Is there a bond in the 3dπ state of an electron and the charges 1 and 0.5?

An electron in ℝ³ has H = −½Δ − 1/r_A − 0.5/r_B in atomic units, with A and B fixed R apart. In ξ = (r_A+r_B)/R and η = (r_B−r_A)/R, the level that becomes 3d in the united atom, 3dπ, has axial angular momentum m = 1, no node in ξ and one node in η. With its energy E(R), does W = E + 0.5/R have a well, or dip under its limit at infinite R?

Bounds are rounded outwards (lower ones down, upper ones up), with the well's depth rounded down and distances after "good to" up. The percentage comes from the printed numbers.

2pπ and 3dπ never cross, so at large R they end at −1/8 (n = 2 on A) and −1/18 (n = 3 on A), 3dπ with parabolic numbers n₁ = 0, n₂ = 1. There W ≈ −1/18 − 9/(4R²) + 9/(2R³) (uncertified), which attracts at long range through the n = 3 state's dipole in the field of charge 0.5.

With E = −2p²/R², 2r_Ar_B(H−E) is the sum of X = −∂(ξ²−1)∂ + 1/(ξ²−1) + p²(ξ²−1) − 1.5Rξ on ξ > 1 and Y = −∂(1−η²)∂ + 1/(1−η²) + p²(1−η²) − 0.5Rη on |η| < 1. X's lowest eigenvalue α and Y's second β grow with p and cancel at the level, so 3dπ lies above a trial energy exactly when α + β > 0 there. On Laguerre and Legendre series, X and Y are diagonal plus a sum of squares. Dropping the squares beyond a cut gives exact floors under α and β, and zeroing the coefficients beyond it gives ceilings.
An uncertified scan of the curve suggests three distances, and their energies the trial value W = −0.0682, where p² = 0.25R + 0.0341R²:
R = 10, p² ≈ 5.9100: α ≥ −9.9 and β ≥ 10.0, so α + β ≥ 0.1.
R = 12, p² ≈ 7.9104: α ≤ −11.61 and β ≤ 11.59, so α + β ≤ −0.02.
R = 14, p² ≈ 10.184: α ≥ −13.29 and β ≥ 13.33, so α + β ≥ 0.04.
So W is under −0.0682 at 12 but above it at 10 and 14, and has a minimum between. Shorter cuts at N Laguerre and L Legendre terms show how many that takes:
N | L | W(10) ≥ | W(12) ≤ | W(14) ≥ | well? | time
2 | 3 | −0.08192 | −0.06573 | −0.10093 | undecided | 7 ms
2 | 5 | −0.06748 | −0.06835 | −0.07016 | undecided | 7 ms
2 | 7 | −0.06693 | −0.06840 | −0.06803 | yes | 7 ms
3 | 7 | −0.06680 | −0.06843 | −0.06791 | yes | 7 ms

Closer triples narrow it. W(12.2) is at least 1.5×10⁻⁵ under W(12) and 3.2×10⁻⁶ under W(12.4). W(12.26) is at least 1.3×10⁻⁷ under W(12.24) and 5.3×10⁻⁸ under W(12.28). So a minimum lies within 0.02 of 12.26, where W ≤ −0.06845.

Here are more enclosures along 3dπ. The kinetic energy T, and W's slope, which the virial theorem gives as −(W+T)/R from unrounded values, are uncertified.
R | E | W + 1/18 | T | slope
7.4 | [−0.1245, −0.1244] | [−0.0014, −0.0012] | 0.107 | −0.0067
9.8 | [−0.1175, −0.1174] | [−0.0110, −0.0108] | 0.0855 | −0.0019
12.2 | [−0.1095, −0.1094] | [−0.0130, −0.0128] | 0.0688 | −3×10⁻⁵
15 | [−0.1006, −0.1005] | [−0.0118, −0.0116] | 0.0561 | 0.00074
20 | [−0.0880, −0.0879] | [−0.0075, −0.0073] | 0.0466 | 0.00082
31 | [−0.0742, −0.0741] | [−0.0026, −0.0024] | 0.0523 | 0.00018
40 | [−0.0695, −0.0694] | [−0.0015, −0.0013] | 0.0541 | 7.2×10⁻⁵

To cover the gaps between these points, note that the product RE falls as R grows, with slope −T. So a floor under E at R keeps W ≥ −0.08 inwards as far as (RE + 0.5)/(−0.08):
E(40) ≥ −0.0695 gives RW ≥ −2.28, good to 29.
E(29) ≥ −0.0757 gives RW ≥ −1.6953, good to 21.2.
E(21.2) ≥ −0.0857 gives RW ≥ −1.31684, good to 16.5.
E(16.5) ≥ −0.0964 gives RW ≥ −1.0906, good to 13.7.
E(13.7) ≥ −0.105 gives RW ≥ −0.9385, good to 11.8.
E(11.8) ≥ −0.111 gives RW ≥ −0.8098, good to 10.2.
E(10.2) ≥ −0.117 gives RW ≥ −0.6934, good to 8.7.
E(8.7) ≥ −0.121 gives RW ≥ −0.5527, good to 7.
E(7) ≥ −0.126 gives RW ≥ −0.382, good to 4.8.
E(4.8) ≥ −0.129 gives RW ≥ −0.1192, good to 1.5.
E(1.5) ≥ −0.126 gives RW ≥ 0.311, good to 0.
That is 11 steps. W ≥ −0.071 takes 24 steps (0.4 s). W ≥ −0.0688 takes 64 steps (0.4 s).

So the least W for R ≤ 40 is in [−0.0688, −0.06845], a gap of 2.7% of the depth 0.0128 that comes next. 3dπ is bound by at least 0.0128 hartree (0.34 eV) against −1/18. Multiplying both charges by t, at R/t, multiplies E by t² and the repulsion by t³, so it stays bound for t < 1 + 0.0128×12.26/0.5, which is at least 1.31.